Is there a gap in a qubit chain with the move 0011 ↔ 0101 ↔ 1010?

Each site of an infinite chain has the states |0⟩, |1⟩, and H = Σhᵢ, where hᵢ acts on 4 consecutive sites as P₁, the projector on
P₁: 3|0011⟩ − 2|0101⟩ + 2|1010⟩
Bound Δ, the infimum of the positive spectrum over all finite defects and domain walls between zero-energy states.

All bounds are rounded outwards (lower ones down, upper ones up). The percentage width comes from the printed bounds, as does the factor after “at least”, which is rounded down.

The moves conserve the count N(1). Up to period 3, the repeating patterns on which no term acts are 0, 1, 001 and 011.

Upper bounds. H maps a finite defect in such patterns only to other shapes and positions of it, and any positive level among these is at least Δ (z is the Bloch phase per step, tried at ±1). A search of hundreds of defects for low levels gave these examples:
- …000 11 000… and …000 101 000… form a closed class, which travels in steps of 1. On it 17H = [[9,−6+6z], [−6+6z⁻¹,8−4z−4z⁻¹]]. At z = 1 there is 1 zero mode, and the next level is 9/17.
- …001001 1 010010… reaches more than 1000 shapes. Keeping 3, 10, 40, 200, 1000 of them, always adding the narrowest neighbour (widths up to 3, 6, 8, 10, 12), and minimizing ⟨H²⟩/⟨H⟩, which ignores zero modes, gives Δ ≤ 0.141, 0.132, 0.117, 0.113, 0.109, the last at z = −1.

On 5 sites, h₁+h₂ splits the strings on which it acts into connected classes:
00011 00101 00110 01010 10100 (and 1 more with this spectrum): [[9,−6,0,6,0], [−6,4,0,−4,0], [0,0,9,−6,6], [6,−4,−6,8,−4], [0,0,6,−4,4]]/17, eigenvalues 0 (×3), 13/17, 21/17

On 7 sites, h₁+h₂+h₃+h₄ has these classes:
the 9 strings connected to 0000011 (and 1 more with this spectrum): characteristic polynomial x⁵(289x² − 510x + 205)(289x² − 646x + 341), eigenvalues 0 (×5), (15 − 2√5)/17, (19 − 2√5)/17, (15 + 2√5)/17, (19 + 2√5)/17
the 17 strings connected to 0000111 (and 1 more with this spectrum): eigenvalues 0 (×9), 0.482, 0.670, 13/17 (×2), 0.931, …
the 9 strings connected to 0011100 (and 1 more with this spectrum): characteristic polynomial x⁵(17x − 13)(4913x³ − 15895x² + 16235x − 5189), eigenvalues 0 (×5), 0.651, 13/17, 1.07, 1.51

Lower bounds. Let εₘ be the least nonzero level of m consecutive terms with open ends. Terms more than 3 apart commute, so their products are ≥ 0, and ‖h‖ ≤ 1. Squaring the block and adding its translates, as Knabe did, then gives Δ ≥ (mεₘ − 3²)/(m − 3), which no length below makes positive. More flexibly, a semidefinite program makes Σᵢⱼhᵢhⱼ/(m − |i − j|) − γΣhᵢ/m + Y⊗1 − 1⊗Y ≥ 0 on the block, where Y acts on the excited states of m − 1 terms, within each class of strings that they connect. Over all translates Y cancels and only distant products are missing, so H² ≥ γH and Δ ≥ γ.
m | largest matrix | εₘ ≥ | in the class of | unknowns in Y | γ | seconds
4 | 17 | 0.4824 | 0000111 | 24 | fails (≈ −0.10) | 0.02
5 | 46 | 0.4171 | 00000111 | 112 | fails (≈ −0.024) | 0.04
6 | 94 | 0.3903 | 000000111 | 615 | 0.0371 | 0.3
7 | 209 | 0.3127 | 0000001111 | 3378 | 0.0775 | 9

What mattered at m = 6. Each version of that inequality is limited by a worst block state (uncertified), whose products at distance 0, 1, … add up to about the best γ, in units of its energy. With Y = 0 it has 10, 25, 15, 15, 25, 10% of its energy on successive terms (averaged over degenerate states), whereas Y forces equal shares.
version | products by distance | γ
Y = 0 | 1.000, −0.038, −0.276, −0.759, ≈0, ≈0 | none
no products beyond distance 3 | 1.0000, −0.0187, −0.2153, −0.7478 | 0.0182
full | 1.0000, −0.0291, −0.1880, −0.7492, 0.0010, 0.0025 | 0.0371

So 0.0775 ≤ Δ ≤ 0.109, a width of 29% of the upper bound. The level ε₇ exceeds Δ by a factor of at least 2.8.